Model of an ion on its third red and first blue sidebands with a Kerr term: fifth level of a sector

A doublet (σz = ±1, σ₊ = σ₋† = |↑⟩⟨↓|) couples to an untruncated oscillator a. In units of a's quantum,
H = a†a + 0.25σz + 0.02a†²a² + 0.1(a³σ₊ + a†³σ₋) + 0.6(a†σ₊ + aσ₋).
Enclose the fifth-lowest eigenvalue E among the states that H connects to |0,↓⟩ (no quanta).

Bounds are rounded outwards (lower ones down, upper ones up). Gaps come from the printed numbers.

a³σ₊ annihilates |0,↓⟩, and a†σ₊ and a†³σ₋ alternately generate |0,↓⟩, |1,↑⟩, |4,↓⟩, |5,↑⟩, |8,↓⟩, …. In this chain d(n) = ⟨n|H|n⟩ and β(n) = ⟨n−1|H|n⟩², counting sites from 0.
|4j,↓⟩: d(2j) = 4j − 0.25 + 0.02(4j)(4j−1) = 0.32j² + 3.92j − 0.25, β(2j) = 0.01(4j)(4j−1)(4j−2).
|4j+1,↑⟩: d(2j+1) = (4j+1) + 0.25 + 0.02(4j+1)(4j) = 0.32j² + 4.08j + 1.25, β(2j+1) = 0.36(4j+1).
Thus d = −0.25, 1.25, 3.99, 5.65, 8.87, 10.69, 14.39, 16.37, … and β = 0, 0.36, 0.24, 1.8, 3.36, 3.24, 13.2, 4.68, ….

For any weight q > 0, a link can lower the energy by at most qψ(n)² + (β/q)ψ(n−1)², by a completed square. So H ≥ diag R, with R(n) = d(n) − q(n) − β(n+1)/q(n+1) and q(0) = 0. For the tail, q(2j) = 0.02(4j)(4j−1) and q(2j+1) = 0.125(4j+1) give
R(2j) = 0.32j² + 3.92j − 0.25 − 0.02(4j)(4j−1) − 2.88 = 4j − 3.13,
R(2j+1) = 0.32j² + 4.08j + 1.25 − 0.125(4j+1) − 0.5(4j+2) = 0.32j² + 1.58j + 0.125.
Beyond site 10, R(n) ≥ R(11) = 16.025 ≥ x = 7.597, so there the pivots of H − x, eliminated inwards by p(n) = d(n) − x − β(n+1)/p(n+1), are at least q(n). From q(11) = 2.625, rounding down:
p(10): 19.753 − 7.56/2.625 → 16.873
p(9): 15.093 − 68.4/16.873 → 11.039
p(8): 12.953 − 6.12/11.039 → 12.398
p(7): 8.773 − 33.6/12.398 → 6.062
p(6): 6.793 − 4.68/6.062 → 6.02
p(5): 3.093 − 13.2/6.02 → 0.9
p(4): 1.273 − 3.24/0.9 → −2.327
p(3): −1.947 + 3.36/2.327 → −0.504
p(2): −3.607 + 1.8/0.504 → −0.036
p(1): −6.347 + 0.24/0.036 → 0.319
p(0): −7.847 − 0.36/0.319 → −8.976
With four negative pivots, Sylvester's law of inertia allows at most four levels below x, so E ≥ 7.597.

Cutting the chain after site 10 can only raise each level (Ritz). At x = 7.599, rounding up:
p(10): 19.751 → 19.751
p(9): 15.091 − 68.4/19.751 → 11.628
p(8): 12.951 − 6.12/11.628 → 12.425
p(7): 8.771 − 33.6/12.425 → 6.067
p(6): 6.791 − 4.68/6.067 → 6.02
p(5): 3.091 − 13.2/6.02 → 0.899
p(4): 1.271 − 3.24/0.899 → −2.333
p(3): −1.949 + 3.36/2.333 → −0.508
p(2): −3.609 + 1.8/0.508 → −0.065
p(1): −6.349 + 0.24/0.065 → −2.656
p(0): −7.849 + 0.36/2.656 → −7.713
Five are negative, so E < 7.599.

Likewise, with more digits and enough sites to converge, for levels 1 to 6:
level | uncoupled | lower | upper
1 | −0.25 | −0.4670 | −0.4669
2 | 1.25 | 1.3620 | 1.3621
3 | 3.99 | 3.1519 | 3.1520
4 | 5.65 | 5.5115 | 5.5116
5 | 8.87 | 7.5976 | 7.5977
6 | 10.69 | 10.2626 | 10.2627
Levels 2 and 3 stay at least 1.78 apart.

Levels 4 to 6 have the mean spacing D ≈ 2.38. Each row is a separate certificate, whose pivots keep more digits than the worked ones.
last site kept | lower (pivots) | upper (chain cut there) | gap/D | time
4 | 4.56 (tail) | 9.76 | 2.2 | 5 ms
5 | 6.15 | 8.62 | 1.0 | 5 ms
7 | 7.28 | 7.64 | 0.15 | 5 ms
9 | 7.5953 | 7.5983 | 0.0013 | 5 ms
11 | 7.597681 | 7.597696 | 6.3e-6 | 8 ms
13 | 7.597692032 | 7.597692073 | 1.7e-8 | 5 ms
(tail): set by the least R further out.

The uncertified eigenvector's largest weights are 47% on |9,↑⟩, 19% on |5,↑⟩ and 17% on |12,↓⟩, with ⟨a†a⟩ ≈ 8.63 and ⟨σz⟩ ≈ 0.361.